Both bounds from the moments of r₁₂: masses 4/3 and 1 with the repulsion e^(−r/10)/(6r)

In the 3D continuum, two particles around a fixed centre have, in scaled units,
H = 3p₁²/8 + p₂²/2 − 1/r₁ − 1/r₂ + V, with V = e^(−r₁₂/10)/(6r₁₂).
Bound the lowest energy E.

Final and intermediate bounds are rounded outwards (lower ones down, upper ones up), with their terms rounded in the safe direction and Δ down. Gaps come from the printed bounds.

1. The bare state. Without V the ground state is φ = exp(−4r₁/3 − r₂), at −7/6, and the next level is 3/8 higher. That alone gives E ≥ −1.16667. Convolving the two clouds gives u = r₁₂ the density −(18432u/343 − 1024u²/49)e^(−2u) + (18432u/343 + 768u²/49)e^(−8u/3), so
⟨u⟩ = 5295/2744, ⟨u²⟩ = 75/16, ⟨u³⟩ ≈ 13.6750, ⟨u⁴⟩ = 23805/512;
⟨ue^(u/10)⟩ ≈ 2.47536, ⟨u²e^(u/10)⟩ ≈ 6.32116, ⟨u³e^(u/10)⟩ ≈ 19.3752, ⟨u⁴e^(u/10)⟩ ≈ 69.1947, ⟨u⁵e^(u/10)⟩ ≈ 281.982;
⟨e^(−u/10)/u⟩ ≈ 0.620291, ⟨e^(−u/10)⟩ ≈ 0.828372, ⟨ue^(−u/10)⟩ ≈ 1.52223, ⟨u²e^(−u/10)⟩ ≈ 3.52539, ⟨u³e^(−u/10)⟩ ≈ 9.81081.

2. Lower bounds. For any f(u), write ⟨f⟩φ as fφ plus a part orthogonal to φ. A state's overlap with the first is limited by its ⟨V⟩, and with the second by its excitation energy, through Cauchy–Schwarz. So E ≥ −7/6 + Δ whenever 0 < Δ < 3/8 and ⟨f⟩²/Δ ≥ ⟨f²/V⟩ + Var f/(3/8 − Δ).
f = 1 is Bazley's choice: ⟨1/V⟩ ≤ 14.853 allows Δ = 0.06732, so E ≥ −1.09935.
f = 1 − 0.2u: f² = 1 − 0.4u + 0.04u², ⟨f⟩ ≥ 0.61406, ⟨f²/V⟩ ≤ 4.3315 and Var f ≤ 0.03856. As 0.61406²/0.08446 ≥ 4.3315 + 0.03856/(3/8 − 0.08446), E ≥ −1.08221.
f = 1 − 0.37u + 0.038u²: f² = 1 − 0.74u + 0.2129u² − 0.02812u³ + 0.001444u⁴, ⟨f⟩ ≥ 0.46414, ⟨f²/V⟩ ≤ 2.3047 and Var f ≤ 0.03718. As 0.46414²/0.08848 ≥ 2.3047 + 0.03718/(3/8 − 0.08848), E ≥ −1.07819.

3. Upper bounds. The trial state g(u)φ lies ⟨(7/8)g′² + Vg²⟩/⟨g²⟩ above −7/6.
g = 1: E ≤ −7/6 + 0.10339 ≤ −1.06327.
g = 1 + 0.08u: g² = 1 + 0.16u + 0.0064u² and g′² = 0.0064, so E ≤ −7/6 + (0.0056 + 0.12710)/1.3387 ≤ −1.06754.
A quadratic term would gain less than 0.0002 (uncertified).

Result: −1.07819 ≤ E ≤ −1.06754. Relative to the trial energy's rise above step 1, 0.09913, the gaps are 32.1% (constant f), 14.8% (linear f) and 10.7% (quadratic f).

Second case. Two particles around a fixed centre have, in scaled units,
H = 3p₁²/8 + p₂²/2 − 1/r₁ − 1/r₂ + V, with V = e^(−r₁₂/10)/(10r₁₂).

1. The bare state. As in the last case.

2. Lower bounds. Now E ≥ −7/6 + Δ whenever 0 < Δ < 3/8 and ⟨f⟩²/Δ ≥ ⟨f²/V⟩ + Var f/(3/8 − Δ).
f = 1 is Bazley's choice: ⟨1/V⟩ ≤ 24.754 allows Δ = 0.04039, so E ≥ −1.12628.
f = 1 − 0.2u: f² = 1 − 0.4u + 0.04u², ⟨f⟩ ≥ 0.61406, ⟨f²/V⟩ ≤ 7.2191 and Var f ≤ 0.03856. As 0.61406²/0.05138 ≥ 7.2191 + 0.03856/(3/8 − 0.05138), E ≥ −1.11529.
f = 1 − 0.4u + 0.043u²: f² = 1 − 0.8u + 0.246u² − 0.0344u³ + 0.001849u⁴, ⟨f⟩ ≥ 0.42969, ⟨f²/V⟩ ≤ 3.2582 and Var f ≤ 0.04031. As 0.42969²/0.05456 ≥ 3.2582 + 0.04031/(3/8 − 0.05456), E ≥ −1.11211.

3. Upper bounds. The trial state g(u)φ lies ⟨(7/8)g′² + Vg²⟩/⟨g²⟩ above −7/6.
g = 1: E ≤ −7/6 + 0.062030 ≤ −1.10463.
g = 1 + 0.05u: g² = 1 + 0.1u + 0.0025u² and g′² = 0.0025, so E ≤ −7/6 + (0.002188 + 0.070694)/1.2046 ≤ −1.10616.
A quadratic term would gain less than 0.00010 (uncertified).

Result: −1.11211 ≤ E ≤ −1.10616. Relative to the trial energy's rise above step 1, 0.06051, the gaps are 33.3% (constant f), 15.1% (linear f) and 9.8% (quadratic f).

Third case. Two particles around a fixed centre have, in scaled units,
H = 3p₁²/8 + p₂²/2 − 1/r₁ − 1/r₂ + V, with V = e^(−r₁₂/10)/(20r₁₂).

1. The bare state. Without V the ground state is φ = exp(−4r₁/3 − r₂), at −7/6, and the next level is 3/8 higher. That alone gives E ≥ −1.16667. Convolving the two clouds gives u = r₁₂ the density −(18432u/343 − 1024u²/49)e^(−2u) + (18432u/343 + 768u²/49)e^(−8u/3), so
⟨u⟩ = 5295/2744, ⟨u²⟩ = 75/16, ⟨u³⟩ ≈ 13.67500, ⟨u⁴⟩ = 23805/512;
⟨ue^(u/10)⟩ ≈ 2.475362, ⟨u²e^(u/10)⟩ ≈ 6.321160, ⟨u³e^(u/10)⟩ ≈ 19.37516, ⟨u⁴e^(u/10)⟩ ≈ 69.19466, ⟨u⁵e^(u/10)⟩ ≈ 281.9815;
⟨e^(−u/10)/u⟩ ≈ 0.6202907, ⟨e^(−u/10)⟩ ≈ 0.8283716, ⟨ue^(−u/10)⟩ ≈ 1.522232, ⟨u²e^(−u/10)⟩ ≈ 3.525391, ⟨u³e^(−u/10)⟩ ≈ 9.810815.

2. Lower bounds. Now E ≥ −7/6 + Δ whenever 0 < Δ < 3/8 and ⟨f⟩²/Δ ≥ ⟨f²/V⟩ + Var f/(3/8 − Δ).
f = 1 is Bazley's choice: ⟨1/V⟩ ≤ 49.508 allows Δ = 0.02019, so E ≥ −1.14648.
f = 1 − 0.21u: f² = 1 − 0.42u + 0.0441u², ⟨f⟩ ≥ 0.59477, ⟨f²/V⟩ ≤ 13.499 and Var f ≤ 0.04251. As 0.59477²/0.02597 ≥ 13.499 + 0.04251/(3/8 − 0.02597), E ≥ −1.14070.
f = 1 − 0.4u + 0.043u²: f² = 1 − 0.8u + 0.246u² − 0.0344u³ + 0.001849u⁴, ⟨f⟩ ≥ 0.42969, ⟨f²/V⟩ ≤ 6.5163 and Var f ≤ 0.04031. As 0.42969²/0.02783 ≥ 6.5163 + 0.04031/(3/8 − 0.02783), E ≥ −1.13884.

3. Upper bounds. The trial state g(u)φ lies ⟨(7/8)g′² + Vg²⟩/⟨g²⟩ above −7/6.
g = 1: E ≤ −7/6 + 0.031015 ≤ −1.13565.
g = 1 + 0.02u: g² = 1 + 0.04u + 0.0004u² and g′² = 0.0004, so E ≤ −7/6 + (0.00035 + 0.032702)/1.0790 ≤ −1.13603.
A quadratic term would gain less than 0.00005 (uncertified).

Result: −1.13884 ≤ E ≤ −1.13603. Relative to the trial energy's rise above step 1, 0.03064, the gaps are 34.1% (constant f), 15.2% (linear f) and 9.2% (quadratic f).